Casimir bounds for Ni₅Cu₂ as a pair of butterflies sharing a body site

Sites 1, 3 are Cu²⁺ (s = 1/2); sites 2, 4, 5, 6, 7 are Ni²⁺ (s = 1). H = Σ J Sᵢ·Sⱼ over 10 bonds (model values, cm⁻¹):
J = 40 on 1–2, 1–4, 1–5, 2–3, 3–6, 3–7
J = 12 on 2–4, 2–5, 2–6, 2–7
Bound E₀, the lowest of its 972 energies, by splitting H into solvable pieces.

Bounds are rounded outwards (lower ones down, upper ones up). Gaps, the slack and its shares come from the printed numbers.

If H is a sum of pieces, E₀ is at least the sum of their lowest eigenvalues. S(A) sums the spins on the sites A, so S(A)² = Σ s(s+1) + 2Σ Sᵢ·Sⱼ. Two such spins of sizes a and b, coupled to c (written a ⊗ b → c), have S(A)·S(B) = [c(c+1) − a(a+1) − b(b+1)]/2. Images are under the 8 symmetries generated by (6 7), (4 5) and (1 3)(4 6)(5 7).

Minimizing each bond, E₀ ≥ −6×40×(1/2)×(1 + 1) − 4×12×1×(1 + 1) = −336. That would need S₂·S(1,3…7) = −2×1 − 4×2 = −10, below its minimum −6.

A star is a site with some of its neighbours. A linear program shares the couplings among stars:
  12 S₂·S(4,5,6,7) ≥ −12×1×(4 + 1) = −60
  40 S₁·S(2,4,5) ≥ −40×(1/2)×(3 + 1) = −80; likewise S₃·S(2,6,7)
So E₀ ≥ −60 − 2×80 = −220. No weights do better: ⟨Sᵢ·Sⱼ⟩ = −0.5 on 1–2, 2–3; −0.75 on 1–4, 1–5, 3–6, 3–7; −1.25 on 2–4, 2–5, 2–6, 2–7 obeys all such inequalities at this energy. But it makes S(1,2,4)² = 4.75 + 2×(−0.5 − 0.75 − 1.25) = −0.25, below its minimum 0.75.

Adding triangles:
  16 S₁·S(2,4,5) ≥ −16×(1/2)×(3 + 1) = −32; likewise S₃·S(2,6,7)
  12 S₁·S(4,5) ≥ −12×(1/2)×(2 + 1) = −18; likewise S₃·S(6,7)
  6 S(1,2,4)² ≥ 6×(1/2)×(3/2) = 4.5; likewise S(1,2,5)², S(2,3,6)² and S(2,3,7)²
Pairs in several pieces get their full J: 16 + 2×12 = 40 on 1–2, 1–4 (and pairs equivalent by symmetry). Subtract the squares' s(s+1) terms, 24×0.75 + 48×2 = 114. So E₀ ≥ −2×32 − 2×18 + 4×4.5 − 114 = −196. Bicliques such as S(1,2)·S(4,5) gain nothing.

S(A)², S(B)² and S(A)·S(B) commute, so mixed pieces are solvable too, bonded or not:
  (8/3) S₂·S(1,3…7) + (1/3) S(1,3…7)² is least at 1 ⊗ 4 → 3: (8/3)×(−5) + (1/3)×20 = −20/3
  −(2/3) S(1,4,5)·S(3,6,7) + (1/4) S(1,4,5)² + (1/4) S(3,6,7)² is least at 5/2 ⊗ 5/2 → 5: −(2/3)×(25/4) + (1/4)×(35/4) + (1/4)×(35/4) = 5/24
  (112/3) S₁·S(2,4,5) + (14/3) S(2,4,5)² is least at 1/2 ⊗ 2 → 3/2: (112/3)×(−3/2) + (14/3)×6 = −28 [2 images]
  (3/2) S₁·S(4,5) − (21/4) S(4,5)² is least at 1/2 ⊗ 2 → 3/2: (3/2)×(−3/2) − (21/4)×6 = −135/4 [2 images]
Pairs in several pieces get their full J: 112/3 + 8/3 = 40 on 1–2; 2/3 − 2/3 = 0 on 1–3, 1–6, 4–6; 112/3 + 3/2 + 2/3 + 1/2 = 40 on 1–4; 28/3 + 8/3 = 12 on 2–4; 28/3 + 2/3 + 1/2 − 21/2 = 0 on 4–5 (and pairs equivalent by symmetry). Subtract the squares' s(s+1) terms, (28/3)×2 + (7/6)×(3/4) = 469/24. So E₀ ≥ −20/3 + 5/24 − 2×28 − 2×135/4 − 469/24 = −299/2.

Any state's mean energy bounds E₀ from above. A collinear state with 4, 5, 6, 7 down frustrates 1–2, 2–3 and gives −4×20 − 4×12 + 2×20 = −88. In a coupled state Sᵢ acts as gᵢS(A) (projection theorem), with g = 1 at first. Joining A to B adds the energy K times the product S(A)·S(B), where K = Σ J gᵢgⱼ over the bonds between them:
  Align S(4,5) to 2: g = 1/2.
  Align S(6,7) to 2: g = 1/2.
  S₃ with S(6,7), 1/2 ⊗ 2 → 3/2: product (3.75 − 0.75 − 6)/2 = −1.5, K = 2×40×(1/2) = 40, energy −60; g scales by (0.75 − 1.5)/3.75 = −1/5 and 6/5.
  S₁ with S(4,5), 1/2 ⊗ 2 → 3/2: product (3.75 − 0.75 − 6)/2 = −1.5, K = 2×40×(1/2) = 40, energy −60; g scales by (0.75 − 1.5)/3.75 = −1/5 and 6/5.
  S(1,4,5) with S(3,6,7), 3/2 ⊗ 3/2 → 3: product (12 − 3.75 − 3.75)/2 = 2.25, K = 0, energy 0; g scales by 1/2 and 1/2.
  S(1,3…7) with S₂, 3 ⊗ 1 → 2: product (6 − 12 − 2)/2 = −4, K = 2×40×(−1/10) + 4×12×(3/10) = 6.4, energy −25.6.
So E₀ ≤ −2×60 − 25.6 = −145.6, with S = 2.

method | certified E₀ | relative gap to −148.43
10 bonds | ≥ −336.00 | 126%
+ 69 stars | ≥ −220.00 | 48%
+ 4 triangles | ≥ −196.00 | 32%
+ 2 bicliques | ≥ −196.00 | 32%
6 pieces as above | ≥ −149.50 | 0.72%
SDP, ⟨O†O⟩ ≥ 0 for O linear in the spins (7 moments, <0.1 s) | ≥ −220.01 | 48%
SDP, O quadratic (49 moments, <0.1 s) | ≥ −149.95 | 1.0%
collinear | ≤ −88.00 | 41%
coupled | ≤ −145.60 | 1.9%
diagonalization (blocks ≤ 55, <0.1 s) | −148.44 to −148.43 | 0

Uncertified ⟨Sᵢ·Sⱼ⟩, averaged over images, in the ground state (coupled state in brackets): 0.261 (0.400) on 1–2, −0.721 (−0.750) on 1–4, −1.124 (−1.200) on 2–4. The last split's slack, −148.43 + 149.5 = 1.07, divides among its pieces by how far their means in that state (from unrounded correlations) exceed their minima:
piece | mean | minimum | share with images
(112/3) S₁·S(2,4,5) + (14/3) S(2,4,5)² | −27.742 | −28 | 48%
−(2/3) S(1,4,5)·S(3,6,7) + 0.25 S(1,4,5)² + 0.25 S(3,6,7)² | 0.53 | 5/24 | 30%
1.5 S₁·S(4,5) − 5.25 S(4,5)² | −33.663 | −33.75 | 16%
(8/3) S₂·S(1,3…7) + (1/3) S(1,3…7)² | −6.612 | −20/3 | 5%
Rounding makes the shares total 99%.

Diagonalization finds S = 2 for the ground state. It puts other total spins, led by 1, above −144.68, so at least 3.75 cm⁻¹ higher.